Raising a lower bound one operator at a time: one Na–C σ bond and three empty orbitals of methylsodium

Methylsodium (CH₃Na, SMILES [Na]C). Its heavy atoms lie along y. Bond lengths in Å: Na–C 2.33. We keep 2 electrons in 6 localized RHF/6-31G* orbitals, and freeze the other 18. Filled in the mean field: 1 = σ(Na–C). Empty: 2 = sp(Na), 3 = px(Na), 4 = pz(Na), 5 = σ*(Na–C), 6 = outer σ(Na–C). Outer orbitals lie beyond the valence shells.

Let a_p and b_p remove an up and a down electron from orbital p, and E_pq = a_p†a_q + b_p†b_q. Then H = Σ h_pq E_pq + ½ Σ (pq|rs) (E_pq E_rs − δ_qr E_ps) is defined by these rounded integrals, with h_pq = h_qp and (pq|rs) = (qp|rs) = (rs|pq). Any others are set to zero. That can drop small repulsion integrals, apart from their mean field, which we add to h. With that and the rounding, this H is only a model of the active space. Energies are in millihartree.
h11 = −781, h22 = −250, h33 = −279, h44 = −279, h55 = −367, h66 = 14, h12 = 30, h15 = 110, h16 = −84, h25 = −55, h26 = 5, h56 = 33
(11|11) = 492, (11|22) = 154, (11|33) = 174, (11|44) = 174, (11|55) = 300, (11|66) = 403, (22|22) = 195, (22|33) = 155, (22|44) = 155, (22|55) = 156, (22|66) = 139, (33|33) = 173, (33|44) = 153, (33|55) = 172, (33|66) = 157, (44|44) = 173, (44|55) = 172, (44|66) = 157, (55|55) = 234, (55|66) = 262, (66|66) = 356
(15|15) = 68, (16|16) = 77, (23|23) = 13, (24|24) = 13, (25|25) = 11, (34|34) = 10, (35|35) = 30, (45|45) = 30, (56|56) = 64
(11|12) = −30, (11|15) = −110, (11|16) = 84, (11|25) = −10, (11|26) = 23, (11|56) = −137, (22|12) = 8, (22|15) = 10, (22|25) = 22, (22|26) = 16, (22|56) = −9, (33|15) = 10, (33|25) = 11, (33|26) = 13, (33|56) = −14, (44|15) = 10, (44|25) = 11, (44|26) = 13, (44|56) = −14, (55|12) = −12, (55|15) = −36, (55|16) = 36, (55|26) = 16, (55|56) = −64, (66|12) = −21, (66|15) = −94, (66|16) = 83, (66|25) = −10, (66|26) = 15, (66|56) = −114
(12|56) = 9, (13|35) = 13, (14|45) = 13, (15|16) = −61, (15|25) = 8, (15|56) = 51, (16|56) = −52, (26|56) = −8

E₀ is the lowest energy of this finite-basis H for 2 electrons with total spin 0. ⟨H⟩ is linear in the moments γ_pq = ⟨E_pq⟩ and Γ(pq|rs) = ⟨E_pq E_rs⟩ − δ_qr γ_ps, the spin-free one- and two-electron reduced density matrices (RDMs). As H is real, we can take the state to be real, with γ_pq = γ_qp and Γ(pq|rs) = Γ(rs|pq) = Γ(qp|sr). Minimizing ⟨H⟩ over all values of the moments that meet a chosen set of necessary conditions is a semidefinite program, and gives a lower bound (the variational 2-RDM method, or bootstrap).

Our operators are the excitations E_pq, the triplet excitations M_pq = √6 b_p†a_q, the singlet pairs S_pq = b_q a_p + b_p a_q, the triplet pairs T_pq = √6 a_q a_p, the hole pairs S† and T†, and c_p = √2 a_p and c†. The square roots only clear fractions. Averaging a state over all directions of its spin leaves γ and Γ unchanged, so we always do so, for trial states too. Then γ and Γ determine the averages of our operators' products. Normal ordering gives
⟨E_pq†E_rs⟩ = δ_pr γ_qs + Γ(qp|rs)
⟨M_pq†M_rs⟩ = 3δ_pr γ_qs − Γ(qp|rs) − 2Γ(qs|rp)
⟨S_pq†S_rs⟩ = Γ(pr|qs) + Γ(ps|qr)
⟨T_pq†T_rs⟩ = Γ(pr|qs) − Γ(ps|qr)

The N-representability conditions that we impose are:
- Sum rules, two for the number of electrons and one for the total spin: Σ γ_pp = 2, Σ_r Γ(pq|rr) = γ_pq and Σ_r Γ(pr|rq) = γ_pq.
- Box bounds: 0 ≤ γ_pp ≤ 2, 0 ≤ Γ(pp|qq) ≤ 4, and any other γ is within ±1 and Γ within ±2.
- ⟨A†A⟩ ≥ 0 for each single operator A above.
- The square O†O has ⟨O†O⟩ ≥ 0 for every real combination O of the operators in a chosen basis, so that their moment matrix ⟨A†B⟩ is positive semidefinite. It has a block for each type of operator, and the constant 1 counts as type E. Complete blocks give the P (S, T), Q (S†, T†) and G (E, M) conditions. With only two electrons, P alone would already be exact.

This H is small enough to diagonalize, so we do that first. To make a trial state, we take the main kets of the exact lowest state, and optimize and round their amplitudes. This trial state, which we don't normalize, gives an upper bound. In its kets, pq creates the singlet pair a_p†b_q† + a_q†b_p†, and pp creates a_p†b_p†.
ψ = 200|11⟩ − 25|55⟩ + 10|56⟩ + 8|15⟩ − 8|66⟩ + 6|12⟩ − 4|25⟩ + 3|16⟩ + |26⟩
Its energy is U ≈ −1087.741, and its correlation energy, counted from its first ket, is 17.7. The orbitals hold 1.95, 0.00, 0.00, 0.00, 0.04 and 0.01 electrons. By the gap we mean U minus the lower bound, and by a gain or loss a rise or fall of the lower bound. We also solve with complete blocks beforehand, and use that bound and E₀ to judge our progress and decide when to stop.

We start with the operators that act only within orbitals {1, 3, 5, 6} or {2, 4}:
Complete blocks: c, c†
Block E: all but E12, E14, E21, E23, E25, E26, E32, E34, E41, E43, E45, E46, E52, E54, E62 and E64
Block M: all but M12, M14, M21, M23, M25, M26, M32, M34, M41, M43, M45, M46, M52, M54, M62 and M64
Block S: all but S12, S14, S23, S25, S26, S34, S45 and S46
Block S†: all but S12†, S14†, S23†, S25†, S26†, S34†, S45† and S46†
Block T: T13, T15, T16, T24, T35, T36, T56
Block T†: T13†, T15†, T16†, T24†, T35†, T36†, T56†
The bound is then −1888.

At each step we look for single operators or small groups that would rule out the current minimizer, and shortlist them, mainly by cheap estimates that use ψ. We try each candidate by solving again, and keep the one that raises the bound most per operator. Those that we show or work through are picked afterwards: the winner, and a sample that favours large gains and violations. Choices are made before rounding, and ties or very near ties are broken arbitrarily. Gains, losses and computed bounds follow from the rounded gaps, so a very small gain or loss shows as zero. Moments, matrix entries, weights and other diagnostics are each rounded from unrounded values, so they can disagree in the last digits, or show as zero when small. Numbers are computed in floating point unless they are called proved. Proved bounds are rounded outwards, and the windows between them come from the printed numbers, as do percentages. By the minimizer we mean the optimal moments, taken near their analytic centre if they aren't unique.

The dual solution is a certificate: it writes ⟨H⟩ as the bound plus nonnegative terms, such as weighted squares. A term's slack is its value in ψ, so the slacks add up to the gap and show where the bound, or ψ, falls short. In a tight certificate, an operator's square can therefore have a large weight only if the operator nearly annihilates ψ. A certificate's split into squares isn't unique, so squares that we quote in different places can come from different splits. In tables, O combines the new operators, and perhaps some already in the basis, so that its square has a negative average at the minimizer.

Step 1. The gap is 800. We try 28 candidates, and show 7.
The off-diagonal moments that lower the minimizer's energy most, relative to ψ, are Γ(11|12) = 2 (0.06 in ψ; coefficient −60 in ⟨H⟩, counting every term with this moment), Γ(11|26) = −2 (0.00 in ψ; coefficient 46 in ⟨H⟩) and Γ(22|25) = −2 (0.00 in ψ; coefficient 44 in ⟨H⟩).
add | O | ⟨O†O⟩ | in ψ | gain
E12 | E12 + 0.7 E33 + 0.7 E44 | −5.6 | <0.01 | 358
E21 | E21 + E22 + 0.9 E33 | −6.0 | 2.1 | 314
E25 | E25 + 0.7 E33 + 0.7 E44 | −5.6 | 0.04 | 313
E26 | E26 − 0.7 E33 − 0.7 E44 | −5.6 | 0.01 | 120
E52 | E52 + 0.7 E33 + 0.7 E44 | −5.6 | <0.01 | 318
M26 | M26 + M56 | −12 | <0.1 | 195
S12† | S11† − S12† | −8.6 | 0.14 | 178
We keep E12, which moves an electron from sp(Na) to σ(Na–C). Since E12 takes an electron from the nearly empty sp(Na), it nearly annihilates ψ, and its square averages to only 0.0043 there. The new certificate has E12 in the square of E12 − 0.94 E11 − 0.66 E66 + 1.83 + …, with weight 32, and its cross terms with E12 supply all of the coefficient −60 of Γ(11|12) in ⟨H⟩.

Step 2. The gap is 442. We try 24 candidates, and show 10.
Terms with most slack, taking at most one from each block: 42(2 − Γ(25|66)) has 84; 42(2 − Γ(11|25)) has 84.
(a) The minimizer has Γ(15|25) = −2 (−0.01 in ψ; coefficient 16 in ⟨H⟩), Γ(11|22) = 0.03, Γ(12|21) = 0.03 and Γ(55|55) = 0.04. For O = S12 + S55,
⟨O†O⟩ = [Γ(11|22) + Γ(12|21)] + 2Γ(55|55) + 4Γ(15|25) = 0.06 + 0.08 − 8.00 = −7.86, against 0.04 in ψ.
Adding S12 would constrain Γ(11|25), Γ(11|26) and Γ(15|25), whose box-bound terms have slack 84 + 32 + 32 = 148. It gains 146.
(b) The minimizer has Γ(25|66) = 2 (0.00 in ψ; coefficient −20 in ⟨H⟩) and Γ(25|55) = 2 (0.00 in ψ; coefficient 0 in ⟨H⟩). For A = E52, B = E55 and C = E66,
⟨A†A⟩ = γ22 + Γ(25|52) = 0.04
⟨A†B⟩ = γ25 + Γ(25|55) = 2.04, ⟨B†B⟩ = γ55 + Γ(55|55) = 0.09
⟨A†C⟩ = Γ(25|66) = 2, ⟨B†C⟩ = Γ(55|66) = 0.01, ⟨C†C⟩ = γ66 + Γ(66|66) = 0.01
So O = A − 0.7B − 0.7C has ⟨O†O⟩ = −5.6, against 0.03 in ψ.
Adding E52 would constrain Γ(25|66), Γ(11|25), Γ(22|25), Γ(25|55) and 2 more, whose box-bound terms have slack 84 + 84 + 44 + 44 + 64 = 320. It gains 311.
(c) The minimizer has Γ(22|25) = −2 (0.00 in ψ; coefficient 44 in ⟨H⟩), γ22 = 0.04, γ25 = 0.04, γ55 = 0.05, Γ(22|22) = 0.00, Γ(22|55) = 0.00 and Γ(25|52) = 0.00. For O = M22 − M25,
⟨O†O⟩ = [3γ22 − 3Γ(22|22)] + [3γ55 − 2Γ(22|55) − Γ(25|52)] − 2[3γ25 − 3Γ(22|25)] = 0.12 + 0.15 − 12.24 = −11.97, against 0.1 in ψ.
Adding M25 would constrain Γ(25|66), Γ(11|25), Γ(22|25), Γ(25|55) and 4 more, whose box-bound terms have slack 84 + 84 + 44 + 44 + 100 = 356. It gains 227.
Gains from other candidates: E25 → 305; M12 → 146; M52 → 171; M62 → 148; S25 → 152; S12† → 115; T25 → 31.
We keep E52, which moves an electron from sp(Na) to σ*(Na–C). Since E52 takes an electron from the nearly empty sp(Na), it nearly annihilates ψ, and its square averages to only 0.0034 there. The new certificate has E52 in the square of E52 − 0.62 E11 + 0.32 E22 + 0.97 + …, with weight 34, and its cross terms with E52 supply 22 of the coefficient 44 of Γ(22|25) in ⟨H⟩.

Step 3. The gap is 130.9. We try 24 candidates, and show 8.
Off the diagonal, the energy is lowered most by Γ(11|26) = −2 (0.00 in ψ; coefficient 46 in ⟨H⟩), Γ(22|26) = −2 (0.00 in ψ; coefficient 32 in ⟨H⟩), Γ(26|55) = −2 (0.00 in ψ; coefficient 32 in ⟨H⟩) and Γ(26|65) = 2 (0.00 in ψ; coefficient −16 in ⟨H⟩).
The minimizer has Γ(11|26) = −2 (0.00 in ψ; coefficient 46 in ⟨H⟩), Γ(11|22) = 0.12, Γ(11|66) = 0.00, Γ(12|21) = 0.12, Γ(12|61) = 0.04 and Γ(16|61) = 0.00. For O = T12 + T16,
⟨O†O⟩ = [Γ(11|22) − Γ(12|21)] + [Γ(11|66) − Γ(16|61)] + 2[Γ(11|26) − Γ(12|61)] = 0.00 + 0.00 − 4.08 = −4.08, against 0 in ψ.
Adding T12 would constrain Γ(11|26), whose box-bound term has slack 32. It gains 38.3.
Other candidates:
add | O | ⟨O†O⟩ | in ψ | gain
E26 | E26 − 0.7 E33 − 0.7 E44 | −5.6 | 0.01 | 118.8
E62 | E62 − 0.7 E44 − 0.7 E65 | −5.6 | 0.01 | 119.6
M23 | M23 + M63 | −7.9 | 0 | 6.0
M25 | M25 + M66 | −7.8 | 0.13 | 43.8
M26 | M26 + M65 | −12 | 0.1 | 114.8
M62 | M56 + M62 | −12 | <0.1 | 88.6
S25 | S25 − S66 | −8.0 | <0.01 | 42.8
We keep E62, which moves an electron from sp(Na) to outer σ(Na–C). The new certificate has E62 in the square of E11 − 0.8 E56 + 0.51 E62 − 1.83 + …, with weight 20, and its cross terms with E62 supply 20 of the coefficient 46 of Γ(11|26) in ⟨H⟩.

If a square averages to −v at the minimizer, forcing it up to zero should raise the bound by about kv²/2, where k is its stiffness. A new operator often gains more than that, since it allows other squares too. One extra solve gives the stiffness of every square: 1/k = gᵀ(∇²Φ)⁻¹g, where g is the gradient of that average with respect to the independent moments, and Φ = −μ Σ log det is the interior-point solver's barrier, summed over the blocks and scalar inequalities, at the central path's point with μ = gap/200. These estimates can be a poor guide, so we leave them out at steps where box bounds account for much of the gap, and out of a step's table, or its set of worked examples, if that has an estimate far above the gap.

Step 4. The gap is 11.34. We try 25 candidates, and show 10.
Terms with most slack: the square of E52 − 0.56 E66 − 0.47 E11 + 0.7 + … with weight 31 has 5.6; the square of c5 − 0.87 c2 − 0.59 c6 + … with weight 67 has 3.1.
(a) The minimizer has Γ(15|52) = −0.47 (0.00 in ψ; coefficient 16 in ⟨H⟩), Γ(11|55) = 0.00, Γ(12|55) = −0.05, Γ(15|51) = 0.00, Γ(22|55) = 0.01 and Γ(25|52) = 0.01. For O = S15 + S25,
⟨O†O⟩ = [Γ(11|55) + Γ(15|51)] + [Γ(22|55) + Γ(25|52)] + 2[Γ(12|55) + Γ(15|52)] = 0.00 + 0.02 − 1.04 = −1.02, against less than 0.01 in ψ.
Adding S25 would give the enlarged matrix the lowest eigenvalue −0.60, whose eigenvector's square has stiffness 29, which suggests a gain of 5.2. It gains 6.98.
(b) The minimizer has γ55 = 0.07. For O = M15 − M25,
⟨O†O⟩ = [3γ55 − 2Γ(11|55) − Γ(15|51)] + [3γ55 − 2Γ(22|55) − Γ(25|52)] + 2[2Γ(12|55) + Γ(15|52)] = 0.21 + 0.18 − 1.14 = −0.75, against 0.21 in ψ.
Adding M25 would give eigenvalue −0.73 and stiffness 29, so we expect 7.7. It gains 8.83.
(c) The minimizer has Γ(23|35) = 0.15 (0.00 in ψ; coefficient 0 in ⟨H⟩), γ33 = 0.00, Γ(23|32) = 0 and Γ(35|53) = 0. For O = E23 − E53,
⟨O†O⟩ = [γ33 + Γ(23|32)] + [γ33 + Γ(35|53)] − 2Γ(23|35) = 0.00 + 0.00 − 0.30 = −0.30, against 0 in ψ.
Adding E23 would give eigenvalue −0.21 and stiffness 0.057, so we expect less than 0.01. It gains 0.00.
Gains from other candidates: E25 → 4.36; M12 → 8.18; M26 → 1.28; M52 → 8.12; S45 → 0.00; S12† → 2.12; T25 → 2.97.
We keep M25, which moves an electron from σ*(Na–C) to sp(Na) and flips its spin.

Step 5. The gap is 2.511. We try 24 candidates, and show 7.
Slack in each block or other part of the certificate, leaving out any that rounds to zero: box bounds 0.01, single operators 0.01, E 1.11, M 0.46, S 0.06, S† 0.23, c 0.63.
Terms with most slack: the square of c6 + 0.52 c2 − 0.13 c5 + … with weight 65 has 0.6; the square of E11 + 0.91 E55 − 0.83 E12 − 1.92 + … with weight 43 has 0.6.
The minimizer has Γ(16|62) = 0.12 (0.00 in ψ; coefficient 0 in ⟨H⟩), γ22 = 0.06, γ66 = 0.01, Γ(11|22) = 0.06, Γ(12|21) = 0.06, Γ(12|66) = 0.00 and Γ(66|66) = 0.00. For O = M12 + M66,
⟨O†O⟩ = [3γ22 − 2Γ(11|22) − Γ(12|21)] + [3γ66 − 3Γ(66|66)] − 2[Γ(12|66) + 2Γ(16|62)] = 0.00 + 0.03 − 0.48 = −0.45, against 0.018 in ψ.
Adding M12 would give eigenvalue −0.41 and stiffness 1.9, so we expect 0.16. It gains 2.019.
Other candidates:
add | lowest eigenvector of the enlarged matrix | eigenvalue −v | eigenvector's square in ψ | k | kv²/2 | gain
E21 | 0.8 E15 + 0.4 E22 − 0.3 E16 + 0.08 E21 + … | −0.013 | 0.013 | 1800 | 0.15 | 0.429
E25 | 0.6 E22 − 0.6 E25 + 0.4 E12 − 0.2 E15 + … | −0.039 | 0.0088 | 440 | 0.33 | 1.054
M26 | 0.7 M26 + 0.6 M16 − 0.2 M15 − 0.2 M33 + … | −0.14 | 0.005 | 1.7 | 0.017 | 0.371
M52 | 0.6 M55 − 0.6 M52 − 0.3 M56 − 0.3 M11 + … | −0.11 | 0.005 | 130 | 0.79 | 1.751
S12 | 0.7 S22 + 0.6 S12 − 0.3 S15 + 0.1 S16 + … | −0.11 | 0.001 | 61 | 0.37 | 1.865
T12 | 0.7 T12 + 0.5 T16 − 0.5 T15 − 0.2 T56 | −0.057 | 0 | 250 | 0.41 | 0.924
We keep M12, which moves an electron from sp(Na) to σ(Na–C) and flips its spin. To see why M12 and M51 go together, note that M12|25⟩ = −M51|11⟩. These kets have amplitudes −4 and 200 in ψ, so they cancel in M12 − 0.02 M51. Its square averages to 0.00015 in ψ, against 0.0025 for M12 alone. The new certificate has M12 in the square of M12 − 0.21 M22 + 0.07 M25 + 0.06 M11 − 0.014 M51 + …, with weight 56, and its cross terms with M12 supply −21 of the coefficient −60 of Γ(11|12) in ⟨H⟩.

Step 6. The gap is 0.492. We try 24 candidates, and show 8.
Terms with most slack: the square of M22 + 0.58 M11 + 0.53 M55 + 0.42 M16 + … with weight 57 has 0.19; the square of E62 − 0.43 E65 − 0.38 E56 − 0.32 E12 + … with weight 31 has 0.08.
(a) The minimizer has γ25 = 0.0142 (0.008 in ψ; coefficient −110 in ⟨H⟩), Γ(22|25) = 0.0026 (0.0000 in ψ; coefficient 44 in ⟨H⟩), γ22 = 0.0064, γ55 = 0.0416, Γ(22|22) = 0.0000, Γ(25|25) = −0.0006 and Γ(25|52) = 0.0010. For O = E22 − 0.4 E25 − 0.3 E52,
⟨O†O⟩ = [γ22 + Γ(22|22)] + 0.16[γ55 + Γ(25|52)] + 0.09[γ22 + Γ(25|52)] − 0.8[γ25 + Γ(22|25)] − 0.6Γ(22|25) + 0.24Γ(25|25) = 0.00640 + 0.00682 + 0.00067 − 0.01344 − 0.00156 − 0.00014 = −0.00125, against 0.0031 in ψ.
Adding E25 would give eigenvalue −0.0028 and stiffness 13000, so we expect 0.051. It gains 0.081.
(b) The minimizer has Γ(11|25) = 0.013 (0.002 in ψ; coefficient −20 in ⟨H⟩), Γ(12|51) = −0.002 (0.002 in ψ; coefficient 0 in ⟨H⟩), Γ(11|22) = 0.005, Γ(11|55) = 0.003, Γ(12|21) = 0.005 and Γ(15|51) = 0.003. For O = T12 − T15,
⟨O†O⟩ = [Γ(11|22) − Γ(12|21)] + [Γ(11|55) − Γ(15|51)] − 2[Γ(11|25) − Γ(12|51)] = 0.000 + 0.000 − 0.030 = −0.030, against 0 in ψ.
Adding T12 would give eigenvalue −0.019 and stiffness 1500, so we expect 0.27. It gains 0.383.
(c) The minimizer has γ25 = 0.014 (0.008 in ψ; coefficient −110 in ⟨H⟩) and Γ(24|45) = 0.010 (0.000 in ψ; coefficient 0 in ⟨H⟩). For A = M52, B = M55 and C = M44,
⟨A†A⟩ = 3γ22 − 2Γ(22|55) − Γ(25|52) = 0.016
⟨A†B⟩ = 3γ25 − 3Γ(25|55) = 0.038, ⟨B†B⟩ = 3γ55 − 3Γ(55|55) = 0.03
⟨A†C⟩ = −2Γ(24|45) − Γ(25|44) = −0.020, ⟨B†C⟩ = −Γ(44|55) − 2Γ(45|54) = 0, ⟨C†C⟩ = 3γ44 − 3Γ(44|44) = 0.01
So O = A − 0.7B + 0.6C has ⟨O†O⟩ = −0.043, against 0.0064 in ψ.
Adding M52 would give eigenvalue −0.033 and stiffness 560, so we expect 0.30. It gains 0.386.
Gains from other candidates: M14 → 0.071; M62 → 0.250; S12 → 0.357; S45 → 0.138; T46 → 0.000.
We keep M52, which moves an electron from sp(Na) to σ*(Na–C) and flips its spin.

With 6 operators added, the bound is −1087.847 and the gap is 0.106. We stop here, because little is left to gain in this way.

To judge what completing one block would gain, we can add up kv²/2 over the negative eigenvectors that it would have at the last minimizer:
block | lowest eigenvalue | Σ kv²/2 | gain
E | −0.0010 | 0.015 | 0.034
M | −0.0052 | <0.001 | 0.042
S | −0.0025 | <0.001 | 0.046
S† | 0.0001 | 0 | 0.000
T | −0.0025 | 0.012 | 0.040
T† | 0.0044 | 0 | 0.000
Completing every block, which gives all of P, Q and G, would leave a gap of 0.060. Adding the T1 and T2 conditions as well, ⟨O†O + OO†⟩ ≥ 0 for every cubic O, would leave 0.060.

To see which of the first 5 choices still matter, we take each out of the final basis in turn:
operators | gain when added | loss if removed now
E12 | 358 | 59.6
E52 | 311 | 10.05
E62 | 119.6 | 52.0
M25 | 8.83 | 0.178
M12 | 2.019 | 0.654

Call an orbital full if it holds over 1.5 electrons in ψ, empty if under 0.5, and otherwise half-full. This is what the bound loses when a whole class of operators is taken out of the basis, leaving aside the constant and any linear operators:
block | takes electrons from | puts them into | operators | loss
E | full | full | 1 | 0.000
E | empty | full | 4 | 64.6
E | empty | empty | 15 | 263.6
E | full | empty | 3 | 0.084
M | full | full | 1 | 0.000
M | empty | full | 4 | 8.04
M | empty | empty | 15 | 13.42
M | full | empty | 3 | 0.222
S | full, full | – | 1 | 1.084
S | empty, full | – | 3 | 3.99
S | empty, empty | – | 9 | 86.2
S† | – | full, full | 1 | 0.000
S† | – | empty, full | 3 | 0.000
S† | – | empty, empty | 9 | 0.000
T | empty, full | – | 3 | 0.006
T | empty, empty | – | 4 | 0.000
T† | – | empty, full | 3 | 0.000
T† | – | empty, empty | 4 | 0.000

The sum-of-squares certificate for the conditions that we chose, rounded to rational numbers and verified in exact arithmetic, proves E₀ ≥ −1087.847. These are some of its main squares:
weight | operator | slack
285 | S16 + 0.19 S55 − 0.16 S15 − 0.12 S56 + … | 0.007
161 | M16 + 0.19 M56 + 0.17 M15 + 0.1 M44 + … | 0.007
146 | S56 − 0.51 S66 − 0.4 S55 + 0.19 S15 + … | 0.001
49 | M15 + 0.45 M11 − 0.43 M44 − 0.42 M55 + … | 0.006
44 | E66 + 0.88 E11 + 0.86 E55 − 1.72 + … | 0.004
36 | E15 + 0.51 E52 − 0.49 E62 + 0.51 + … | 0.009
The operator M15 + 2.4 M16 takes an electron from the combination of orbitals φ5 + 2.4φ6 (where φ_p is orbital p), which holds only 0.002 electrons. So its square averages to only 0.013 in ψ, against 0.11 for M15 alone.

With the trial state, we have proved −1087.847 ≤ E₀ ≤ −1087.740, a window of 0.107, or 0.60% of ψ's correlation energy. Our earlier diagonalization gave E₀ ≈ −1087.800, so the lower bound is off by 0.047 and the upper by 0.060.